The mean radius and mean inverse square radius of a donor with a central-cell attraction, for l = 1

One particle moves in the 3D continuum with H = −½∇² + V, where V = −1/r − exp(−r)/(4r). Its lowest state with angular momentum l = 1 is ψ, with energy E₀. Enclose the mean radius ⟨r⟩ and the mean inverse square radius ⟨1/r²⟩, using trial functions that are r exp(−κr) times a polynomial of n terms. Bounds are rounded outwards. Widths are taken from the printed bounds; other table entries, intermediate steps and diagnostics use unrounded values.

The bound τ is rounded up, except where it multiplies another number. The table's energies E and the margin after “within” are rounded up too.

The exponential is at most 1, so V ≥ −5/(4r), and the second l = 1 level is at least that Coulomb problem's, β = −25/288.

Take the radial trial function φ = (1 − r/50)g, with g = r exp(−r/2). Averages over the density g²r² are [rᵏ exp(−μr)] = (1/24)(k + 4)!/(1 + μ)^(k + 5). Hφ = hg, with h = 1/(25r) − 27/200 + r/400 + (−1/(4r) + 1/200) exp(−r). The squared norm is 1 − 1/5 + 3/250 = 203/250, while [(1 − r/50)h] = 1/100 − 679/5000 + 13/500 − 3/2000 − 1/256 + 1/3200 − 1/128000 = −67137/640000 ≈ −0.104902 and [h²] ≈ 0.0136294. So E ≈ −0.12919, which before rounding leaves the variance σ² ≈ 9.5183×10⁻⁵. By Temple and Eckart, φ's angle to ψ has tan θ ≤ τ = σ/(β − E) = 0.0097562/0.042384 ≈ 0.2302.

A small angle alone does not bound an unbounded A. But expanding ⟨ψ|A|φ⟩ about either state shows that their means differ by at most τ(Δ + Δ_ψ), where Δ and Δ_ψ are the standard deviations of A in φ and ψ. For A = r, φ has ⟨A⟩ = 971/203 ≈ 4.783 and ⟨A²⟩ = 192/7, so Δ = 2.133. The gap limits ψ's spread: Aψ's excited part has the energy ½⟨A′²⟩, so Δ_ψ² ≤ ⟨A′²⟩/(2(β − E)) ≤ 3.435². So ⟨A⟩ ≤ 4.783 + 0.2302×(2.133 + 3.435) ≈ 6.065. From below, A ≥ 0 is enough (Weinhold): ⟨A⟩ ≥ ⟨ψ|A|φ⟩²/4.783 ≥ (4.783 − 0.2302×2.133)²/(4.783(1 + τ²)) ≈ 3.657.

For A = 1/r², Hardy's inequality for l = 1 gives A ≤ 8T/9. For l = 1, the kinetic energy T obeys T/2 − 5/(4r) ≥ −25/64, so T ≤ 2(H + 25/64). The error δ = φ − ψ cos θ has ‖δ‖² ≤ τ²/(1 + τ²) = 0.05033 and, by Temple, ⟨δ|H − E₀|δ⟩ = E − E₀ ≤ σ²/(β − E) = 0.00225. So ⟨δ|T|δ⟩ ≤ 2(0.00225 + 0.0503×0.2614) < 0.0309. In φ, ⟨A⟩ = 79/870 ≈ 0.09080, and since √⟨A⟩ is a norm, cos θ √⟨A⟩ in ψ is within 0.166 of 0.3013. That gives [0.018, 0.230].

Each row takes the round κ with the least τ, in a range set by a numerical estimate of ⟨r⟩, with round coefficients up to n = 2 and Ritz vectors beyond, all evaluated in exact rationals. The times leave out the search:
n | κ | ms | E | σ | τ | ⟨r⟩ in φ | in ψ | ⟨1/r²⟩ in φ | in ψ
1 | 1/2 | 0.2 | −0.128906 | 0.0133 | 0.317 | 5.000 | [3.34, 6.80] | 0.08333 | [0.004, 0.289]
2 | 1/2 | 0.6 | −0.129189 | 0.00976 | 0.231 | 4.783 | [3.65, 6.07] | 0.09080 | [0.018, 0.230]
3 | 5/8 | 2 | −0.129264 | 0.00230 | 0.0541 | 4.792 | [4.54, 5.10] | 0.09321 | [0.070, 0.120]
4 | no smaller τ found | – | – | – | – | – | – | – | –
6 | 2/3 | 4 | −0.129267 | 0.000540 | 0.0128 | 4.796 | [4.73, 4.87] | 0.09323 | [0.0876, 0.0991]
8 | 3/4 | 6 | −0.129267 | 8.78×10⁻⁵ | 0.00207 | 4.796 | [4.786, 4.808] | 0.09324 | [0.0923, 0.0942]
12 | 4/5 | 15 | −0.129267 | 3.46×10⁻⁶ | 8.15×10⁻⁵ | 4.79562 | [4.79526, 4.79608] | 0.093241 | [0.093204, 0.093278]

The last intervals are 0.017% and 0.079% of their middles wide. Finite differences (uncertified) give ⟨r⟩ = 4.796 and ⟨1/r²⟩ = 0.09324, and the rest of the spectrum from −0.0568, so β keeps 59% of the gap. The worked φ's true tan θ is 0.014, against 0.24. For ⟨r⟩, the true Δ_ψ is 2.18, against the last row's bound of 3.44.